Three to six bosons with an exponential well in one dimension: energy bounds

N bosons move in the one-dimensional continuum at zero total momentum, with H = Σpᵢ²/2m + Σv(rᵢⱼ) and
v(r) = −0.5 exp(−r).
Units are ħ = m = 1. Bound the ground-state energy E for N = 3 to 6, and decide which clusters are stable.

Bounds and ranges are rounded outwards (lower ends down, upper ends up), with pair levels and h's gap to the continuum rounded down, and ⟨h⟩ and its terms up. Percentages come from the printed numbers, and those after ≤ are rounded up.

Pair bounds. E is at least the number of pairs times the lowest level of h = −a∇² + v. Dropping each pair's overall motion gives a = 1/(N − 1); the Hall–Post identity Σ(pᵢ − pⱼ)² = NΣpᵢ² − (Σpᵢ)² drops nothing and gives a = 2/N. From above, exp(−Σrᵢⱼ²/2Ns) gives each pair ⟨h⟩ = a/4s + ⟨v⟩. Percentages are gaps to the best upper bound, relative to its size.

N = 3. With a = 0.5, E ≥ 3 × (−0.15833) = −0.47499 (15%); with a ≈ 0.6667, E ≥ 3 × (−0.13960) = −0.41880 (1.5%, 0.03 s). At s = 2.48, E ≤ 3 × (0.06721 − 0.19922) = −0.39603; a function of Σrᵢⱼ² reaches −0.41125.

N = 4. With a ≈ 0.3333, E ≥ 6 × (−0.1853) = −1.1118 (19%); with a = 0.5, E ≥ 6 × (−0.1584) = −0.9504 (1.9%, 0.01 s). At s = 1.82, E ≤ 6 × (0.06869 − 0.22025) = −0.90936; a function of Σrᵢⱼ² reaches −0.92987.

N = 5. With a = 0.25, E ≥ 10 × (−0.2044) = −2.0440 (20%); with a = 0.4, E ≥ 10 × (−0.1731) = −1.7310 (1.8%, 0.02 s). At s = 1.45, E ≤ 10 × (0.06897 − 0.23592) = −1.66950; a function of Σrᵢⱼ² reaches −1.69449.

N = 6. With a = 0.2, E ≥ 15 × (−0.2190) = −3.2850 (20%); with a ≈ 0.3333, E ≥ 15 × (−0.1853) = −2.7795 (1.8%, 0.01 s). At s = 1.21, E ≤ 15 × (0.06888 − 0.24843) = −2.69325; a function of Σrᵢⱼ² reaches −2.72235.

Upper bounds from sums of K Gaussians exp(−Σcᵢⱼrᵢⱼ²), symmetrized as needed:
system | K | E ≤ | gap to the best lower bound | time
N = 3 | 1 | −0.3960 | 5.5% | 0.02 s
N = 3 | 4 | −0.4125 | 1.5% | 0.2 s
N = 3 | 12 | −0.4125 | 1.5% | 0.8 s
N = 3 | 32 | −0.4125 | 1.5% | 3.4 s
N = 4 | 1 | −0.9094 | 4.4% | 0.02 s
N = 4 | 4 | −0.9331 | 1.9% | 0.5 s
N = 4 | 10 | −0.9331 | 1.9% | 2.3 s
N = 4 | 24 | −0.9331 | 1.9% | 12 s
N = 5 | 1 | −1.669 | 3.6% | 0.05 s
N = 5 | 2 | −1.700 | 1.8% | 1.1 s
N = 5 | 6 | −1.700 | 1.8% | 9.0 s
N = 5 | 14 | −1.700 | 1.8% | 41 s
N = 6 | 1 | −2.693 | 3.2% | 0.2 s
N = 6 | 2 | −2.731 | 1.8% | 13 s
N = 6 | 4 | −2.731 | 1.8% | 42 s
N = 6 | 7 | −2.731 | 1.8% | 114 s
Temple's inequality is not used, as it needs ⟨H²⟩, which for this potential and these states was not available in closed form.

Uncertified moments, in h's lowest level / in the last trial state:
N | ⟨T⟩ | rms r | R: probability of r < R
3 | 0.1927 / 0.1950 | 1.779 / 1.714 | 0.18: 0.101 / 0.098; 1: 0.498 / 0.491; 3.6: 0.947 / 0.955
4 | 0.3951 / 0.4020 | 1.499 / 1.429 | 0.15: 0.098 / 0.094; 0.86: 0.499 / 0.490; 3.1: 0.951 / 0.963
5 | 0.6644 / 0.6779 | 1.322 / 1.256 | 0.14: 0.102 / 0.097; 0.77: 0.501 / 0.490; 2.7: 0.950 / 0.962
6 | 0.9978 / 1.019 | 1.198 / 1.138 | 0.13: 0.103 / 0.098; 0.7: 0.499 / 0.487; 2.4: 0.947 / 0.960
Dividing ⟨h⟩'s excess by h's even-parity gap bounds the chance that a pair is outside that level: (−0.137500 + 0.13960)/0.13959 ≤ 1.6% for N = 3, (−0.15551 + 0.1584)/0.1583 ≤ 1.9% for N = 4, (−0.17000 + 0.1731)/0.1730 ≤ 1.8% for N = 5 and (−0.18206 + 0.1853)/0.1852 ≤ 1.8% for N = 6.

Results. Two particles have energy in [−0.11430, −0.11429]. For N = 3, −0.41880 ≤ E ≤ −0.4125: it is 0.2982 to 0.3046 below its lowest break-up threshold. For N = 4, −0.9504 ≤ E ≤ −0.9331: it is 0.514 to 0.538 below its lowest break-up threshold. For N = 5, −1.7310 ≤ E ≤ −1.700: it is 0.749 to 0.798 below its lowest break-up threshold. For N = 6, −2.7795 ≤ E ≤ −2.731: it is 1.000 to 1.080 below its lowest break-up threshold.